Ground state of 5 logarithmic charges on the interval (−2, 3) beside 3 fixed charges

5 classical unit charges move on the interval (−2, 3), with the pair energy −ln|x − x′|. Each also has the energy U(x) = −5 ln|x + 2| − 2 ln|x| − 5 ln|x − 3|, from a charge 5 fixed at −2, a charge 2 fixed at 0 and a charge 5 fixed at 3. Find the lowest energy E₀, and how many charges lie on each side of 0.

Bounds, including the cost of any other n, are rounded outwards (lower ones down, upper ones up). Gaps come from the printed bounds.

With the order fixed, and the number n of charges left of 0, every term is convex, so the energy lies above its tangent plane and a stationary point is that sector's minimum. Following Stieltjes, let y = Π(x − x_i). The force on x_i from the other mobile charges is y″/(2y′), and must equal U′ = −5/(x + 2) − 2/x − 5/(x − 3). So (x³ − x² − 6x)y″ + (24x² − 14x − 24)y′ vanishes at all 5 zeros of y, and is a multiple of y. The leading power fixes the factor as 140x + λ, with λ still free.

Moving 140xy to the left leaves a tridiagonal eigenvalue problem for λ:
1 ↦ −140x
x ↦ −116x² − 14x − 24
x² ↦ −90x³ − 30x² − 60x
x³ ↦ −62x⁴ − 48x³ − 108x²
x⁴ ↦ −32x⁵ − 68x⁴ − 168x³
x⁵ ↦ −90x⁵ − 240x⁴
The leading minors of λ minus this matrix, by the three-term recursion, are
λ
λ² + 14λ − 3360
λ³ + 44λ² − 9900λ − 100800
λ⁴ + 92λ³ − 17508λ² − 712080λ + 27820800
λ⁵ + 160λ⁴ − 21668λ³ − 2360928λ² + 82517760λ + 2941747200
λ⁶ + 250λ⁵ − 14948λ⁴ − 5017608λ³ + 4495680λ² + 15837120000λ + 51093504000

The last has 6 real roots. Each gives a y with a different n, as isolating its zeros in interval arithmetic shows, so every sector is covered. Σx and E use the unrounded zeros.
λ | Σx | zeros | n | E, at least
−221.062 | −4.096 | −1.446, −1.124, −0.801, −0.495, −0.229 | 5 | −25.5082
−140.764 | −1.586 | −1.374, −1.01, −0.649, −0.315, 1.762 | 4 | −34.8325
−68.655 | 0.667 | −1.287, −0.869, −0.453, 1.306, 1.97 | 3 | −40.5943
−3.24 | 2.711 | −1.174, −0.673, 0.933, 1.534, 2.091 | 2 | −43.199725
59.358 | 4.667 | −1.001, 0.64, 1.167, 1.683, 2.178 | 1 | −42.8406
124.362 | 6.699 | 0.437, 0.874, 1.337, 1.801, 2.25 | 0 | −39.3983
Each sector attains its E, so −43.199725 ≤ E₀ ≤ −43.199724, with n = 2. Any other n costs at least 0.35 more. For n = 2, y ≈ x⁵ − 2.711x⁴ − 1.039x³ + 5.578x² − 0.3194x − 2.366.

Cluster bounds, for comparison. Averaging over all subsets of m charges, E is 20/(m(m − 1)) times the mean energy of a subset in the weaker field tU, with t = (m − 1)/4. The same equation gives a subset's minimum. The last column is the gap per pair, relative to the unit coupling.
m | t | best positions | minimum | factor | lower bound | gap
2 | 1/4 | −0.963, 1.74 | −4.95687 | 10 | −49.569 | 64%
3 | 1/2 | −0.988, 1.026, 1.997 | −13.89719 | 10/3 | −46.324 | 31%
4 | 3/4 | −0.997, 0.769, 1.459, 2.112 | −26.55634 | 5/3 | −44.261 | 11%